Deep tunnelling of CF₃ in 2,2-dichloro-1,1,1-trifluoroethane

The CF₃ group of 2,2-dichloro-1,1,1-trifluoroethane (SMILES FC(F)(F)C(Cl)Cl) turns about its C–C bond. In cm⁻¹, on 2π-periodic functions,

H = −0.29 d²/dφ² + V, V = 2089(1 − cos 3φ)/2 + 30(1 − cos 6φ)/2.

V was fitted to MP2/def2-TZVP energies along a relaxed scan, and F = 0.29 comes from the reduced moment of inertia; the rounded numbers define H.

The ground state, of energy E₀, has period 2π/3. The lowest level whose state gains a phase exp(2πi/3) over that angle lies higher by δ. Bound δ without subtracting two energies. All claims are about this model, not about experiment.

Bounds on E₀, δ and the integrals M and R are rounded outwards (lower ones down, upper ones up), but the tabulated q± and ψ± to the nearest. Ratios, percentages and bounds on δ come from the printed numbers.

Put θ = 3φ, let ψ be the ground state, and write M = ∫ψ² dθ and R = ∫ψ⁻² dθ over one period. Write the other state as fψ, with f(θ + 2π) = exp(2πi/3)f(θ). Then δ = min 2.61∫ψ²|f′|²/∫ψ²|f|². Over any period f changes by √3|f|, so by Cauchy–Schwarz 3|f|² ≤ R∫ψ²|f′|², and δ ≥ 7.83/(MR). Since 4·30 < 2089, V rises all the way from θ = 0 to π, and ψ falls. Now try f = 1 + (exp(2πi/3) − 1)t, with t(θ) = R⁻¹∫₀^θ ψ⁻². It has |f|² = 1 − 3t(1 − t), and ψ²t ≤ θ/R up to π, so ∫ψ²|f|² ≥ M − 3π²/R and δ ≤ 7.83/(MR − 3π²).

A rough E₀ is enough. With c = cos θ, exp(14.4c) has local energy 533.2904 − 1006.916c + 511.2096c² ≥ 37.46, which is Barta's lower bound. The state cos^58(θ/2) has ⟨c⟩ = 58/59 and energy 2.61·58²/460 + 2089/118 + 30·117/(59·60) ≈ 19.087 + 17.703 + 0.992. So 37.46 ≤ E₀ ≤ 37.79.

Start at the barrier top with ψ = 1, ψ′ = 0, and follow ψ″ = qψ, q = (V − E₀)/2.61, into the well. By Sturm's comparison a larger q makes ψ larger. On 4 steps of 45°, use q₊ = (max V − 37.46)/2.61 or q₋ = (min V − 37.79)/2.61, with values of ψ± at each step's end:

θ | V | q₋ | q₊ | ψ₋ | ψ₊
180° to 135° | 2089.0 to 1798.1 | 674.4 | 786.0 | 3.61×10⁸ | 1.83×10⁹
135° to 90° | 1798.1 to 1074.5 | 397.2 | 674.6 | 2.61×10¹⁵ | 1.37×10¹⁸
90° to 45° | 1074.5 to 320.9 | 108.5 | 397.3 | 1.36×10¹⁹ | 9.96×10²⁴
45° to 0° | 320.9 to 0.0 | −14.48 | 108.6 | held | 5.20×10²⁸

The first entries are cosh(25.97π/4) and cosh(28.04π/4). ψ₋ is held constant from the step on which it would turn down, since the true ψ keeps rising. Integrating exactly, M ≤ 2∫ψ₊² ≤ 2.60×10⁵⁶ and R ≤ 2∫ψ₋⁻² ≤ 0.0771, which already proves δ ≥ 3.90×10⁻⁵⁵ cm⁻¹. The table refines the steps, and its starred rows use 37.7749 ≤ E₀ ≤ 37.7753, from 29 plane waves and a Schur complement.

steps | M | R | δ | upper/lower | time
4 | [3.06×10³⁸, 2.60×10⁵⁶] | [0.0713, 0.0771] | [3.90×10⁻⁵⁵, 3.59×10⁻³⁷] | 9.2×10¹⁷ | <1 ms
20 | [3.60×10⁴⁶, 1.29×10⁵⁰] | [0.07133, 0.07156] | [8.48×10⁻⁴⁹, 3.05×10⁻⁴⁵] | 3600 | 2 ms
100 | [9.96×10⁴⁷, 5.21×10⁴⁸] | [0.071338, 0.071357] | [2.10×10⁻⁴⁷, 1.11×10⁻⁴⁶] | 5.3 | 10 ms
500 | [1.91×10⁴⁸, 2.73×10⁴⁸] | [0.0713408, 0.0713486] | [4.01×10⁻⁴⁷, 5.75×10⁻⁴⁷] | 1.43 | 40 ms
2500 | [2.17×10⁴⁸, 2.39×10⁴⁸] | [0.0713415, 0.0713477] | [4.59×10⁻⁴⁷, 5.06×10⁻⁴⁷] | 1.10 | 200 ms
2500* | [2.18×10⁴⁸, 2.33×10⁴⁸] | [0.07134698, 0.07134738] | [4.71×10⁻⁴⁷, 5.04×10⁻⁴⁷] | 1.070 | 200 ms
20000* | [2.245×10⁴⁸, 2.264×10⁴⁸] | [0.071347147, 0.071347203] | [4.847×10⁻⁴⁷, 4.889×10⁻⁴⁷] | 1.0087 | 1.5 s

At 2500 steps the rough E₀ accounts for 29% of ln(upper/lower). In the end E₀ is known to 0.0004 cm⁻¹ and δ to 4.2×10⁻⁴⁹, or 0.87% of itself; subtraction would need both levels to 51 digits (uncertified, it gives 4.8682×10⁻⁴⁷). Half a tunnelling period of the CF₃ group in 2,2-dichloro-1,1,1-trifluoroethane is about 3.4×10³⁵ s. Mathieu's deep-well formula 15.66·√(2/π)·s^(3/4)·exp(−4√s), with s = 2089/2.61 ≈ 800.383 and the term 30(1 − cos 6φ)/2 ignored, gives 1.34×10⁻⁴⁶, or 2.76 times the lower bound.

Gaps and ratios use the printed bounds unless stated. Intermediate decimals and uncertified values are each rounded from full precision. The final bounds are the row with 20000 steps, and the worked staircase is the first row.